Conserved strings in five Pauli strings on four qubits

Each site has a spin ½ with Pauli matrices X, Y, Z, and a string is a product of these. Find the lowest eigenvalue E₀, and the next, of
  (a) H = 2Z₁ − Z₂ + X₄ − Z₁X₃ − Y₁X₄
  (b) H = Z₁ + Z₂ + X₄ + Z₁X₃ − Y₁X₄
  (c) H = 2Z₁ − 2Z₂ − X₄ + Z₁X₃ + Y₁X₄
  (d) H = Z₁ − 3Z₂ + 2X₄ + Z₁X₃ − Y₁X₄

Lower bounds are rounded down. Percentages come from the rounded numbers as printed.

(a) A sum Σ aP of mutually anticommuting strings squares to Σ a², so it is at least −√(Σ a²). Splitting the terms into such groups,
  2Z₁ − Y₁X₄ ≥ −√(4 + 1) = −√5
  −Z₂ − Z₁X₃ + X₄ ≥ −3 (term by term)
and E₀ ≥ −3 − √5 ≥ −5.2361.

The independent strings q₁ = Z₂, q₂ = X₃ and q₃ = X₄ commute with each other and with every term, so each can be set to ±1. Since Z₁X₃ = q₂·Z₁, Z₂ = q₁, X₄ = q₃,
  H = −q₁ + q₃ + (2 − q₂)Z₁ − Y₁X₄.
Here Z₁ and Y₁X₄ anticommute. In a sector their sum is traceless, and gives a square root with either sign.

Each row is a sector. Its lowest level is the constant, if any, minus the length of each vector of coefficients.
q₁ q₂ q₃ | constant | coefficients of Z₁, Y₁X₄ | lowest level
+ + + | 0 | (1, −1) | −√2 ≈ −1.414
+ + − | −2 | (1, −1) | −2 − √2 ≈ −3.414
+ − + | 0 | (3, −1) | −√10 ≈ −3.162
+ − − | −2 | (3, −1) | −2 − √10 ≈ −5.162
− + + | 2 | (1, −1) | 2 − √2 ≈ 0.586
− + − | 0 | (1, −1) | −√2 ≈ −1.414
− − + | 2 | (3, −1) | 2 − √10 ≈ −1.162
− − − | 0 | (3, −1) | −√10 ≈ −3.162

Each choice of the q's and of the roots' signs holds one state. So E₀ = −2 − √10 ≈ −5.1623, with one state. The next level is −2 − √2, and the gap is −√2 + √10 ≈ 1.7481. The first bound was 1.4% too low.

(b) Grouping the terms,
  Z₁X₃ − Y₁X₄ ≥ −√(1 + 1) = −√2
  Z₁ + Z₂ + X₄ ≥ −3 (term by term)
and E₀ ≥ −3 − √2 ≥ −4.4143.

As before,
  H = q₁ + q₃ + (1 + q₂)Z₁ − Y₁X₄.

q₁ q₂ q₃ | constant | coefficients of Z₁, Y₁X₄ | lowest level
+ + + | 2 | (2, −1) | 2 − √5 ≈ −0.236
+ + − | 0 | (2, −1) | −√5 ≈ −2.236
+ − + | 2 | (0, −1) | 1
+ − − | 0 | (0, −1) | −1
− + + | 0 | (2, −1) | −√5 ≈ −2.236
− + − | −2 | (2, −1) | −2 − √5 ≈ −4.236
− − + | 0 | (0, −1) | −1
− − − | −2 | (0, −1) | −3

Each choice of the q's and of the roots' signs holds one state. So E₀ = −2 − √5 ≈ −4.2361, with one state. The next level is −3, and the gap is −1 + √5 ≈ 1.2361. The first bound was 4.2% too low.

(c) Grouping the terms,
  2Z₁ + Y₁X₄ ≥ −√(4 + 1) = −√5
  −2Z₂ + Z₁X₃ − X₄ ≥ −4 (term by term)
and E₀ ≥ −4 − √5 ≥ −6.2361.

As before,
  H = −2q₁ − q₃ + (2 + q₂)Z₁ + Y₁X₄.

q₁ q₂ q₃ | constant | coefficients of Z₁, Y₁X₄ | lowest level
+ + + | −3 | (3, 1) | −3 − √10 ≈ −6.162
+ + − | −1 | (3, 1) | −1 − √10 ≈ −4.162
+ − + | −3 | (1, 1) | −3 − √2 ≈ −4.414
+ − − | −1 | (1, 1) | −1 − √2 ≈ −2.414
− + + | 1 | (3, 1) | 1 − √10 ≈ −2.162
− + − | 3 | (3, 1) | 3 − √10 ≈ −0.162
− − + | 1 | (1, 1) | 1 − √2 ≈ −0.414
− − − | 3 | (1, 1) | 3 − √2 ≈ 1.586

Each choice of the q's and of the roots' signs holds one state. So E₀ = −3 − √10 ≈ −6.1623, with one state. The next level is −3 − √2, and the gap is −√2 + √10 ≈ 1.7481. The first bound was 1.2% too low.

(d) Grouping the terms,
  Z₁X₃ − Y₁X₄ ≥ −√(1 + 1) = −√2
  Z₁ − 3Z₂ + 2X₄ ≥ −6 (term by term)
and E₀ ≥ −6 − √2 ≥ −7.4143.

As before,
  H = −3q₁ + 2q₃ + (1 + q₂)Z₁ − Y₁X₄.

q₁ q₂ q₃ | constant | coefficients of Z₁, Y₁X₄ | lowest level
+ + + | −1 | (2, −1) | −1 − √5 ≈ −3.236
+ + − | −5 | (2, −1) | −5 − √5 ≈ −7.236
+ − + | −1 | (0, −1) | −2
+ − − | −5 | (0, −1) | −6
− + + | 5 | (2, −1) | 5 − √5 ≈ 2.764
− + − | 1 | (2, −1) | 1 − √5 ≈ −1.236
− − + | 5 | (0, −1) | 4
− − − | 1 | (0, −1) | 0

Each choice of the q's and of the roots' signs holds one state. So E₀ = −5 − √5 ≈ −7.2361, with one state. The next level is −6, and the gap is −1 + √5 ≈ 1.2361. The first bound was 2.5% too low.